Comparing three shapes by bounds, starting from 6 electrons in 5 orbitals of methyl isocyanate with its N–C3 bond stretched to 1.75 Å

Methyl isocyanate (C₂H₃NO, SMILES CN=C=O, with its heavy atoms numbered from the left), with its N–C3 bond stretched from 1.19 to 1.75 Å. Bond lengths in Å: C1–H7 1.09. We keep 6 electrons in 5 localized RHF/cc-pVDZ orbitals, and freeze the other 24. Filled in the mean field: 1 = sp(N), 2 = σ(C1–H7), 3 = p(N). Empty: 4 = σ*(N–C3), 5 = σ*(C1–H7).
H = Σ h_pq E_pq + ½ Σ (pq|rs) (E_pq E_rs − δ_qr E_ps), where E_pq = a†_p↑ a_q↑ + a†_p↓ a_q↓. It is defined by these rounded integrals, in millihartree, with h_pq = h_qp and (pq|rs) = (qp|rs) = (rs|pq). Any others are small, and are set to zero.
h11 = −3060, h22 = −2495, h33 = −2663, h44 = −2518, h55 = −1563, h12 = −31, h14 = 36, h15 = 26, h24 = 107, h25 = −138, h45 = 46
(11|11) = 749, (11|22) = 273, (11|33) = 592, (11|44) = 610, (11|55) = 258, (22|22) = 688, (22|33) = 282, (22|44) = 283, (22|55) = 629, (33|33) = 607, (33|44) = 573, (33|55) = 270, (44|44) = 686, (44|55) = 269, (55|55) = 630
(12|12) = 2, (13|13) = 88, (14|14) = 76, (15|15) = 2, (24|24) = 17, (25|25) = 150, (34|34) = 30, (45|45) = 5
(11|12) = 7, (11|15) = −18, (11|24) = −47, (11|25) = 28, (11|45) = 7, (22|12) = −12, (22|14) = −29, (22|15) = 7, (22|24) = 56, (22|25) = 4, (22|45) = 13, (33|12) = 3, (33|14) = 16, (33|15) = −11, (33|24) = −42, (33|25) = 39, (33|45) = 5, (44|12) = 2, (44|14) = 40, (44|15) = −10, (44|24) = −53, (44|25) = 38, (44|45) = 3, (55|12) = −11, (55|14) = −25, (55|15) = 9, (55|24) = 51, (55|25) = −10, (55|45) = 11
(12|14) = −9, (12|24) = −3, (12|25) = 3, (13|34) = 13, (13|35) = −3, (14|15) = 2, (14|24) = −5, (14|45) = −3, (15|24) = 2, (15|25) = −6, (23|34) = −5, (24|45) = 2, (25|45) = 23

H′ is for the same electrons at another shape. Methyl isocyanate (C₂H₃NO, SMILES CN=C=O, with its heavy atoms numbered from the left), with its N–C3 bond stretched from 1.19 to 2.05 Å. Its heavy atoms lie in the xy plane. Bond lengths in Å: C1–H7 1.09. We keep 6 electrons in 5 localized RHF/cc-pVDZ orbitals, and freeze the other 24. Filled in the mean field: 1 = sp(N), 2 = σ(C1–H7), 3 = pz(N). Empty: 4 = p(N), 5 = σ*(C1–H7).
H′ has the same form, plus the constant 311 for the change in the energy of the nuclei and frozen electrons:
h11 = −3178, h22 = −2493, h33 = −2791, h44 = −2794, h55 = −1565, h12 = −6, h14 = 25, h15 = 1, h24 = 143, h25 = −139, h45 = 47
(11|11) = 766, (11|22) = 267, (11|33) = 628, (11|44) = 656, (11|55) = 251, (22|22) = 675, (22|33) = 292, (22|44) = 308, (22|55) = 624, (33|33) = 649, (33|44) = 608, (33|55) = 278, (44|44) = 707, (44|55) = 290, (55|55) = 631
(12|12) = 3, (13|13) = 105, (14|14) = 107, (23|23) = 2, (24|24) = 24, (25|25) = 148, (34|34) = 33, (45|45) = 7
(11|12) = 6, (11|14) = 2, (11|15) = 2, (11|24) = −61, (11|25) = 29, (11|45) = 10, (22|12) = −11, (22|14) = −22, (22|15) = −2, (22|24) = 66, (22|45) = 5, (33|14) = 10, (33|24) = −53, (33|25) = 40, (33|45) = 8, (44|14) = 22, (44|24) = −65, (44|25) = 39, (44|45) = 10, (55|12) = −9, (55|14) = −16, (55|24) = 61, (55|25) = −11, (55|45) = 4
(12|14) = −14, (12|24) = −2, (13|34) = 6, (14|15) = 4, (14|24) = −4, (14|25) = 3, (15|25) = −3, (23|34) = −6, (24|25) = −4, (25|45) = 28

H″ is for the same electrons at another shape. Methyl isocyanate (C₂H₃NO, SMILES CN=C=O, with its heavy atoms numbered from the left), with its N–C3 bond stretched from 1.19 to 2.45 Å. Its heavy atoms lie in the xy plane. Bond lengths in Å: C1–H7 1.09. The orbitals are named as before.
H″ has the same form, plus the constant 301 for the change in the energy of the nuclei and frozen electrons:
h11 = −3175, h22 = −2482, h33 = −2817, h44 = −2856, h55 = −1563, h12 = 4, h14 = 25, h15 = −10, h24 = 144, h25 = −138, h45 = 46
(11|11) = 763, (11|22) = 262, (11|33) = 632, (11|44) = 663, (11|55) = 249, (22|22) = 672, (22|33) = 294, (22|44) = 312, (22|55) = 622, (33|33) = 662, (33|44) = 619, (33|55) = 280, (44|44) = 717, (44|55) = 295, (55|55) = 630
(12|12) = 3, (13|13) = 105, (14|14) = 113, (23|23) = 2, (24|24) = 25, (25|25) = 148, (34|34) = 34, (45|45) = 7
(11|12) = 5, (11|14) = 2, (11|15) = 9, (11|24) = −62, (11|25) = 30, (11|45) = 11, (22|12) = −10, (22|14) = −17, (22|15) = −5, (22|24) = 67, (22|45) = 4, (33|14) = 3, (33|15) = 4, (33|24) = −54, (33|25) = 40, (33|45) = 9, (44|14) = 7, (44|15) = 5, (44|24) = −66, (44|25) = 39, (44|45) = 10, (55|12) = −8, (55|14) = −12, (55|15) = −4, (55|24) = 62, (55|25) = −11, (55|45) = 3
(12|14) = −14, (12|24) = −2, (12|25) = −3, (14|15) = 3, (14|24) = −2, (14|25) = 5, (15|25) = −2, (23|34) = −6, (24|25) = −5, (25|45) = 29

In its lowest singlet level, is the middle shape the lowest of the three, the highest, or neither? Prove the answer. Only the symmetries named below are compared. The answer is for these Hamiltonians, not the real molecule. The exact low levels and their states were computed first, by diagonalization. No proof relies on them, but they were used to pose the problem, and help to choose the symmetry, where to start and which bounds to try or keep. A ket such as |u22d0⟩ is the normalized, spin-adapted configuration with those occupations n1, n2, …, where u and d are single electrons that raise and lower the running spin by ½ (Condon–Shortley phases, creators in orbital order). Numbers are shown rounded, so 0.00 need not be exactly zero, and bounds are rounded outwards. Any number whose inputs aren't all shown comes from unrounded values, and a list of the lowest or largest may stop within a tie.

Setting up
Every term of H conserves the parity of n3. E₁ ≤ E₂ ≤ … are the levels of H on the 30 singlet configurations of 6 electrons with n3 even.
Measure energies from ⟨22200|H|22200⟩ = 2h11 + 2h22 + 2h33 + (11|11) + (22|22) + (33|33) + 4(11|22) + 4(11|33) + 4(22|33) − 2(12|12) − 2(13|13) = −2·3060 − 2·2495 − 2·2663 + 749 + 688 + 607 + 4·273 + 4·592 + 4·282 − 2·2 − 2·88 = −9984. The mean field of |22200⟩, F_pq = h_pq + Σ_r n_r [(pq|rr) − ½(pr|rq)], has F11 = −671, F22 = −699, F33 = −396, F44 = 291, F55 = 599, F12 = −30 and F45 = 94, with the rest at most 1 in size.
The lowest diagonal energies:
  |22200⟩ at 0
  ⟨22020|H|22020⟩ = 2F44 − 2F33 + (33|33) + (44|44) − 4(33|44) + 2(34|34) = 2·291 + 2·396 + 607 + 686 − 4·573 + 2·30 = 435 (p(N)² → σ*(N–C3)²)
  |u22d0⟩ at 504, |2u2d0⟩ at 741
Every term of H′ conserves the parity of n3. E′₁ ≤ E′₂ ≤ … are the levels of H′ on the 30 singlet configurations of 6 electrons with n3 even. In the working for a level of H′, every H and integral refers to H′. The mean field of |22200⟩ in H′ has F11 = −730, F22 = −705, F33 = −409, F44 = 186, F55 = 593, F12 = −11 and F45 = 93, with the rest at most 1 in size.
The lowest diagonal energies:
  |22200⟩ at −11
  ⟨22020|H′|22020⟩ = −11 + 2F44 − 2F33 + (33|33) + (44|44) − 4(33|44) + 2(34|34) = −11 + 2·186 + 2·409 + 649 + 707 − 4·608 + 2·33 = 169 (pz(N)² → p(N)²)
  |u22d0⟩ at 463, |2u2d0⟩ at 620, |220ud⟩ at 793
Every term of H″ conserves the parity of n3. E″₁ ≤ E″₂ ≤ … are the levels of H″ on the 30 singlet configurations of 6 electrons with n3 even. In the working for a level of H″, every H and integral refers to H″. The mean field of |22200⟩ in H″ has F11 = −732, F22 = −703, F33 = −410, F44 = 160, F55 = 591 and F45 = 96, with the rest at most 2 in size.
The lowest diagonal energies:
  |22200⟩ at −34
  ⟨22020|H″|22020⟩ = −34 + 2F44 − 2F33 + (33|33) + (44|44) − 4(33|44) + 2(34|34) = −34 + 2·160 + 2·410 + 662 + 717 − 4·619 + 2·34 = 77 (pz(N)² → p(N)²)
  |u22d0⟩ at 421

Second-order estimates
A configuration with coupling r that lies Δ higher should lower a state by the gain √(Δ²/4 + r²) − Δ/2 ≈ r²/Δ. Summed gains steer the work but prove nothing:
  E₁ from |22200⟩: 0 − 13 for |20202⟩ (r = 150, Δ = 1698) − 5.4 for |02220⟩ (r = 76, Δ = 1071) − 2.3 for the rest = −21
  E′₁ from |22200⟩: −11 − 13 for |20202⟩ (r = 148, Δ = 1702) − 13 for |02220⟩ (r = 107, Δ = 895) − 6.3 for the rest = −43
  E″₁ from |22200⟩: −34 − 15 for |02220⟩ (r = 113, Δ = 838) − 13 for |20202⟩ (r = 148, Δ = 1698) − 10 for the rest = −72

So try to prove E′₁ − E₁ < 0, which takes an upper bound on E′₁ and a lower bound on E₁.

A trial state for E′₁
Let ψ be the normalized lowest state in a trial space of selected configurations, with the mean μ (an upper bound), the residual r = (H − μ)ψ and the variance σ² = |r|². Select |22200⟩. Then μ = −11.0 and σ² = 35200. Each addition cancels its share of σ², but brings new residuals.
Candidates to add:
  |22020⟩: r = 33, Δ = 180, gain 5.9, share 3%
  |20202⟩ (σ² → σ*²): r = 148, Δ = 1702, gain 13, share 62%
  |02220⟩ (sp(N)² → p(N)²): r = 107, Δ = 895, gain 13, share 33%
This step's goal is to bring the upper bound on E′₁ below −35.1. Steps of one configuration were tried first, but the best falls short of that. Add |20202⟩ and |02220⟩, the best two of these for μ. Then μ = −36.1 and σ² = 2160.

A lower bound on E₁
The bootstrap bounds an operator from below by writing it, at fixed electron number and spin, as a constant plus spin-summed squares |O|² = O†O of combinations of aa, a†a† or a†a (the P, Q and G conditions). Its certificates are checked exactly but not printed. The bootstrap of H itself gives E₁ ≥ −20.6. Below, S_pq = ½ a†_p σ a_q is a spin density and P†_pq creates a normalized singlet pair. In |22200⟩ the squares add up to 20.6, with 2 from densities, 5 from spin densities, 9 from hole pairs and the rest from electron pairs. That includes 7.4 from 884|P†_22 − 0.3P†_25 + 0.09P†_55 + …|² and 2.8 from 145|S_25 + 0.9S_14 − 0.6S_22 + 0.2S_55 − 0.09S_52 + …|².

Hence E′₁ − E₁ ≤ −36.1 + 20.6 = −15.5, which is below 0.

To second order, E′₁ ≈ −39. So try to prove E″₁ − E′₁ < 0, which takes an upper bound on E″₁ and a lower bound on E′₁.

A trial state for E″₁
Select |22200⟩. Then μ = −34.0 and σ² = 36650.
Candidates to add:
  |22020⟩: r = 34, Δ = 111, gain 9.6, share 3%
  |20202⟩ (σ² → σ*²): r = 148, Δ = 1698, gain 13, share 60%
  |02220⟩ (sp(N)² → p(N)²): r = 113, Δ = 838, gain 15, share 35%
This step's goal is to bring the upper bound on E″₁ below −60.5. Steps of one configuration were tried first, but the best falls short of that. Add |20202⟩ and |02220⟩, the best two of these for μ. Then μ = −61.4 and σ² = 2450.

A lower bound on E′₁
The bootstrap of H′ itself gives E′₁ ≥ −40.1. In |22200⟩ the squares add up to 29.1, with 7 from densities, 5 from spin densities, 15 from hole pairs and the rest from electron pairs. That includes 9.4 from 843|P†_22 + 0.2P†_11 + 0.09P†_55 + …|² and 5.4 from 197|P†_22 − P†_11 − 0.4P†_33 − 0.14P†_44 + …|².

Hence E″₁ − E′₁ ≤ −61.4 + 40.1 = −21.3, which is below 0. The middle shape is neither the lowest nor the highest of the three.